Consistent marginals for the spin-(½, 1) Heisenberg asymmetric sawtooth chain

Each cell n ∈ ℤ has spins aₙ and bₙ of lengths ½ and 1 (ħ = 1), and

H = Σₙ [aₙ·bₙ + 2 bₙ·aₙ₊₁ − aₙ·aₙ₊₁].

Bound the ground-state energy per cell, e, by requiring a cluster's density matrix to look translation invariant.

Gaps and percentages come from the printed, rounded numbers, unless stated otherwise.

On the consecutive sites b₁, a₂, b₂, a₃, b₃ (written b₁…b₃), sharing each term equally among its copies gives

K = (1/2) (a₂·b₂ + a₃·b₃) + b₁·a₂ + b₂·a₃ − a₂·a₃,

whose translates add up to H. The lowest sectors of K begin at −2.135 for total spin 0 (4 multiplets), −2.306 for 1 (9) and −2.49923 for 2 (8). So e ≥ −2.4993 (bounds are verified and rounded outwards). Averaged over translations, the true state has the same reduced density matrix (marginal) on b₁a₂b₂ and b₂a₃b₃, and minimizing ⟨K⟩ under that condition raises the bound to −2.4843. To see what matters, each row below requires one more operator to have the same mean on all its copies in the cluster. Each was picked for its gain and simplicity, from up to 13 tried at that step.

operator | copies' means in the previous optimal density matrix | e ≥ | part of the full gain so far | lost if only this row is dropped (from unrounded values)
aₙ·bₙ | −0.571, −0.530 | −2.4985 | 5% | 88%
bₙ·bₙ₊₁ | 0.891, 0.928 | −2.4925 | 45% | 87%
bₙ·aₙ₊₁ | −0.883, −0.856 | −2.4846 | 98% | 53%

The multipliers of these conditions add terms that cancel between translates. Rounded, they give the certificate

K′ = 0.05 a₂·b₂ + 0.95 a₃·b₃ + 0.45 b₁·a₂ + 1.55 b₂·a₃ − a₂·a₃ − 0.3 b₁·b₂ + 0.3 b₂·b₃.

The lowest sectors of K′ begin at −2.389 for total spin 0, −2.48489 for 1 and −2.48504 for 2. So e ≥ −2.4851. The last row's −2.4846 uses the multipliers before rounding, and the full −2.4843 uses all the conditions, in separate certificates.

On a₁…b₃, equal shares give −2.663, and equal marginals on a₁…b₂ and a₂…b₃ give −2.482.

operator | copies' means in the previous optimal density matrix | e ≥ | part of the full gain so far | lost if only this row is dropped (from unrounded values)
aₙ·bₙ | −0.96, −0.39, −0.41 | −2.506 | 87% | 81%
aₙ·bₙ₊₁ | −0.65, −0.37 | −2.490 | 96% | 9%
bₙ·bₙ₊₁ | 0.867, 0.931 | −2.482 | 100% | 5%

Rounded, the multipliers of these conditions give

K″ = 0.4 a₂·b₂ + 0.6 a₃·b₃ + b₁·a₂ + b₂·a₃ − 0.5 a₁·a₂ − 0.5 a₂·a₃ − 0.1 a₁·b₂ + 0.1 a₂·b₃ − 0.2 b₁·b₂ + 0.2 b₂·b₃.

The lowest sectors of K″ begin at −2.464 for total spin ½, −2.4875 for 3/2 and −2.424 for 5/2. So e ≥ −2.488. The last row's −2.482 uses the multipliers before rounding, in a separate certificate.

Matrix-product states of bond dimension χ give e ≤ −2.433 (χ = 2), −2.4581 (χ = 4) and −2.4592 (χ = 8 to 32). The best product state found has −1.7500, so the correlation energy is about 0.7092. The table's three lower bounds impose no condition, equal means for the terms of H, and equal marginals. The gap from the third to −2.4592 is given relative to the correlation energy.

best cluster tried of each length | states | no condition | terms of H | marginals | gap | time
a₁b₁a₂ | 12 | −3.25 | −3.25 | −3.25 | 112% | 0.4 s
a₁…b₂ | 36 | −2.821 | −2.565 | −2.565 | 15% | 0.06 s
b₁…b₃ | 108 | −2.4993 | −2.498 | −2.4843 | 3.5% | 0.1 s
a₁…b₃ | 216 | −2.663 | −2.498 | −2.482 | 3.2% | 0.1 s
b₁…b₄ | 648 | −2.4842 | −2.481 | −2.4650 | 0.82% | 0.3 s
a₁…b₄ | 1296 | −2.603 | −2.481 | −2.4650 | 0.82% | 0.5 s
b₁…b₅ | 3888 | −2.478 | −2.472 | −2.4609 | 0.24% | 6 s

Hence −2.4609 ≤ e ≤ −2.4592. The lower bound comes from the marginals on b₁…b₅, by a separate certificate that is not printed. On b₁…b₅, operators outside H close 87% of the gap left at −2.472.

uncertified mean | optimum on 5 spins | on 9 | trial state
aₙ·bₙ | −0.564 | −0.537 | −0.535
bₙ·aₙ₊₁ | −0.863 | −0.872 | −0.873
aₙ·aₙ₊₁ | 0.194 | 0.180 | 0.178
bₙ·bₙ₊₁ | 0.890 | 0.848 | 0.842

With coefficient g on O = aₙ·aₙ₊₁, equal marginals within a₁…b₄ and freshly optimized trial states with χ ≤ 16 give:

g | e ≥ | e ≤ | product state | gap | ⟨O⟩ at the optimum | in the trial state
−0.25 | −2.3349 | −2.3328 | −1.5625 | 0.27% | 0.161 | 0.158
−0.5 | −2.3764 | −2.3732 | −1.6250 | 0.43% | 0.170 | 0.165
−1 | −2.4650 | −2.4592 | −1.7500 | 0.82% | 0.184 | 0.178
−1.5 | −2.5597 | −2.5507 | −1.8750 | 1.3% | 0.195 | 0.188
−2 | −2.660 | −2.646 | −2.000 | 2.2% | 0.203 | 0.196